Free energy of a mixed-spin Heisenberg cluster on a prism over a 3-gon

Quantum spins a, c, e of size 2 and b, d, f of size 1 have H = ΣJ S·S′ = a·b + a·c + a·d + b·c + b·e + c·f + d·e + d·f + e·f. With ħ and Boltzmann's constant 1, bound F = −T ln Z at T = 5.

Bounds are rounded outwards (lower ones down, upper ones up), and the gaps between them come from the printed numbers.

There are 5³ × 3³ = 3375 states. With X = S(S + 1) = 6 and 2, the means mₙ of Hⁿ over them are m₁ = 0, m₂ = ΣJ²XX′/3 = (7×2×6 + 6² + 2²)/3 = 124/3 and, with two triangles, abc and def, m₃ = (2/3)ΣΠ(JX) − ΣJ³XX′/6 = (2/3)(72 + 24) − 124/6 = 130/3. Exact integer traces give the next ones as 73288/15, 155878/9, 13574384/15, 273711718/45.

Adding angular momenta, (a·b + a·c + b·c) ≥ −7, d·(a + e + f) ≥ −6, b·e ≥ −3 and f·(c + e) ≥ −5, so H ≥ −21. Parallel spins give the ceiling 19.

Z/3375 is the mean over the spectrum of φ(x) = exp(−(1/5)x), whose derivatives alternate in sign. A Gauss, Radau or Lobatto rule replaces the spectrum by a few weighted nodes with the same first K moments. It fixes none, one or both of those two ends as nodes, and the others are the roots of an orthogonal polynomial. By Hermite's remainder it overestimates Z if it has a node at −21, and otherwise underestimates it.
K = 2: Radau gives (124/1447) φ(−21) + 0.9143 φ(124/63) ≈ 5.715 + 0.617, so F ≥ −49.849.
   Radau gives 0.8973 φ(−124/57) + (124/1207) φ(19) ≈ 1.3864 + 0.0023, so F ≤ −42.262.
K = 3: Lobatto gives 0.0419416 φ(−21) + 0.8951 φ(−0.3523) + 0.06295 φ(19) ≈ 2.7969 + 0.9604 + 0.0014, so F ≥ −47.242.
   Gauss, from the roots of 186x² − 195x − 7688, gives 0.540632 φ(−5.92624) + 0.4594 φ(6.975) ≈ 1.76868 + 0.11385, so F ≤ −43.783.
K = 4: Radau, from the roots of 392165x² − 1891007x − 13296734, gives 0.0146106 φ(−21) + 0.65684 φ(−3.8913) + 0.32855 φ(8.713) ≈ 0.9743 + 1.4304 + 0.0575, so F ≥ −45.127.
   Radau, from the roots of 278765x² + 1046673x − 8609534, gives 0.3733 φ(−7.743) + 0.6007 φ(3.989) + 0.02603 φ(19) ≈ 1.7563 + 0.2705 + 0.0006, so F ≤ −44.154.
K = 5: Lobatto, from the roots of x² + 0.50051x − 32.031, gives 0.0070725 φ(−21) + 0.48439 φ(−5.9154) + 0.48938 φ(5.4149) + 0.019157 φ(19) ≈ 0.472 + 1.581 + 0.166 + 0.0004, so F ≥ −44.607.
   Gauss, from the roots of x³ − 3.32261x² − 114.723x + 94.0012, gives 0.225332 φ(−9.61943) + 0.63843 φ(0.8051) + 0.13624 φ(12.14) ≈ 1.5430 + 0.5435 + 0.0120, so F ≤ −44.326.
K = 6: Radau, from the roots of x³ − 8.0866x² − 91.751x + 255.53, gives 0.003324 φ(−21) + 0.32675 φ(−7.8214) + 0.5793 φ(2.423) + 0.09062 φ(13.49) ≈ 0.2217 + 1.5616 + 0.3568 + 0.0061, so F ≥ −44.440.
   Radau, from the roots of x³ + 4.46929x² − 85.4670x − 146.648, gives 0.14043 φ(−11.018) + 0.572467 φ(−1.62775) + 0.2750 φ(8.177) + 0.01215 φ(19) ≈ 1.2720 + 0.7927 + 0.0536 + 0.0003, so F ≤ −44.374.

Twenty traces took 8 s. Gaps are relative to −T ln 3375 − F, which is 3.77 at the last row's midpoint, and K = 11 is skipped.
K | F ≥ | F ≤ | gap
6 | −44.440 | −44.374 | 1.8%
7 | −44.401 | −44.387 | 0.37%
8 | −44.3932 | −44.3903 | 0.077%
9 | −44.39139 | −44.39092 | 0.012%
10 | −44.391141 | −44.391061 | 0.0021%
12 | −44.3910829 | −44.3910812 | 4.5×10⁻⁵%
For the lower bound at K = 6, the bond-by-bond floor −29 gives −44.503, and the floor −16.99 from a certified diagonalization gives −44.417.

The susceptibility has χT = tr M²e^(−H/T)/Z, with M = ΣSᶻ. The same rules bound that trace, on the spectrum weighted by M², and it is divided by the opposite bound on Z. The mean of M² over all states is ΣX/3 = 8, that of M²H is (2/9)ΣJXX′ = 248/9, and higher powers of H give 4004/9, 182656/45, 9333692/135, 122179664/135. With K = 12:
T | F ≥ | F ≤ | χT ≥ | χT ≤
20 | −163.498 | −163.497 | 6.758 | 6.759
10 | −83.227 | −83.226 | 5.758 | 5.759
5 | −44.392 | −44.391 | 4.313 | 4.314
5/2 | −26.947 | −26.944 | 2.743 | 2.748
5/4 | −20.49 | −20.20 | 1.24 | 2.30